Certified correlations of the spin-(1, ½) XX ladder with unequal legs, and with single-ion anisotropy and a field along z

Each cell n ∈ ℤ has spins aₙ and bₙ of lengths 1 and ½ (ħ = 1), and

H = Σₙ [aˣₙaˣₙ₊₁ + aʸₙaʸₙ₊₁ + 0.5 (bˣₙbˣₙ₊₁ + bʸₙbʸₙ₊₁) + 2 (aˣₙbˣₙ + aʸₙbʸₙ) + (aᶻₙ)² − 0.75 (aᶻₙ + bᶻₙ)].

Bound the mean of O = aˣₙaˣₙ₊₁ + aʸₙaʸₙ₊₁, averaged over n, in every ground state, and then other correlations.

Bounds, including those on probabilities, are rounded outwards (lower ones down, upper ones up). Widths and probabilities come from the printed bounds.

The spectrum of O runs from about −1.414 to about 1.414. A matrix-product state of bond dimension χ = 48 has energy at most U = −2.048 per cell. A ground state of H is a trial state for H + tΣₙO, so if that operator's energy is at least L(t), then t⟨O⟩ ≥ L(t) − U.

For t = 2, that operator is the sum of the translates of

K = 1.6 (aˣ₁aˣ₂ + aʸ₁aʸ₂) + 1.4 (aˣ₂aˣ₃ + aʸ₂aʸ₃) + 0.5 (bˣ₁bˣ₂ + bʸ₁bʸ₂) + 0.55 (aˣ₁bˣ₁ + aʸ₁bʸ₁) + 1.45 (aˣ₂bˣ₂ + aʸ₂bʸ₂) + 0.1 (aᶻ₁)² + 0.95 (aᶻ₂)² − 0.05 (aᶻ₃)² − 0.15 aᶻ₁ − 0.5 aᶻ₂ − 0.1 aᶻ₃ − 0.25 bᶻ₁ − 0.5 bᶻ₂.

The lowest sectors of K begin at −3.936 for total Sᶻ = −1, −4.375 for 0 and −4.377 for 1. So ⟨O⟩ ≥ (−4.377 + 2.048)/2 ≥ −1.165.

For t = −0.5, take

K = 0.34 (aˣ₁aˣ₂ + aʸ₁aʸ₂) + 0.16 (aˣ₂aˣ₃ + aʸ₂aʸ₃) + 0.5 (bˣ₁bˣ₂ + bʸ₁bʸ₂) + 0.72 (aˣ₁bˣ₁ + aʸ₁bʸ₁) + 1.28 (aˣ₂bˣ₂ + aʸ₂bʸ₂) + 0.36 (aᶻ₁)² + 0.68 (aᶻ₂)² − 0.04 (aᶻ₃)² − 0.26 aᶻ₁ − 0.47 aᶻ₂ − 0.02 aᶻ₃ − 0.28 bᶻ₁ − 0.47 bᶻ₂.

The lowest sectors of K begin at −1.667 for total Sᶻ = 0, −1.680 for 1 and −1.651 for 2. So ⟨O⟩ ≤ (−1.680 + 2.048)/(−0.5) ≤ −0.736.

Averaged over translations, any state's density matrix on the consecutive sites a₁, b₁, a₂, b₂, a₃, b₃, a₄ (written a₁…a₄) has equal marginals on its first and last five spins. Minimizing the energy over all such matrices, at round values of t picked with hindsight from the optimization below, gives:

t | L(t) | ⟨O⟩
−1 | −1.387 | ≤ −0.661
−0.5 | −1.629 | ≤ −0.838
−0.2 | −1.9047 | ≤ −0.716
1 | −3.149 | ≥ −1.101
2 | −4.245 | ≥ −1.099
5 | −7.623 | ≥ −1.115

With t optimized for each side, and shown rounded, the interval closes as follows. Each row rests on separate certificates, which are not printed. Widths are fractions of the operator's spectral range.

best cluster tried of each length, by L(0) | L(0) | best t (lower, upper) | ⟨O⟩ | width | time
a₁…b₂ | −2.238 | 3.1, −0.745 | −1.328 to −0.701 | 22% | 0.1 s
a₁…a₃ | −2.146 | 2.86, −0.584 | −1.149 to −0.792 | 13% | 0.3 s
a₁…b₃ | −2.133 | 2.6, −0.502 | −1.148 to −0.812 | 12% | 0.5 s
a₁…a₄ | −2.102 | 1.5, −0.518 | −1.097 to −0.839 | 9.1% | 4 s

Without any U, a₁…a₄ allows −1.173 to 1.173; with U = −1.789 (χ = 1), −1.154 to −0.436; with U = −2.012 (χ = 2), −1.116 to −0.774; with U = −2.0422 (χ = 4), −1.101 to −0.828.

The same method bounds other means. The last two columns, from the density matrix that gives L(0) and from the trial state, are uncertified.

operator | spectral range | proved on a₁…a₄ | width | at L(0) | trial state
aˣₙaˣₙ₊₁ + aʸₙaʸₙ₊₁ | 2.828 | −1.097 to −0.839 | 9.1% | −1.002 | −0.955
bˣₙbˣₙ₊₁ + bʸₙbʸₙ₊₁ | 1 | −0.288 to −0.163 | 13% | −0.236 | −0.221
aˣₙbˣₙ + aʸₙbʸₙ | 1.414 | −0.661 to −0.500 | 11% | −0.604 | −0.591
(aᶻₙ)² | 1 | 0.321 to 0.508 | 19% | 0.413 | 0.417
aᶻₙ | 2 | 0.003 to 0.310 | 15% | 0.137 | 0.161
bᶻₙ | 1 | −0.012 to 0.261 | 27% | 0.113 | 0.129
aᶻₙbᶻₙ | 1 | −0.173 to −0.016 | 16% | −0.109 | −0.096
bᶻₙaᶻₙ₊₁ | 1 | −0.066 to 0.060 | 13% | −0.006 | 0.005
bˣₙaˣₙ₊₁ + bʸₙaʸₙ₊₁ | 1.414 | 0.368 to 0.550 | 13% | 0.470 | 0.446

These averages over n have consequences. The spin aₙ has z component 0 with mean probability 49.2 to 67.9%. The signs of ⟨bᶻₙ⟩ and ⟨bᶻₙaᶻₙ₊₁⟩ stay open.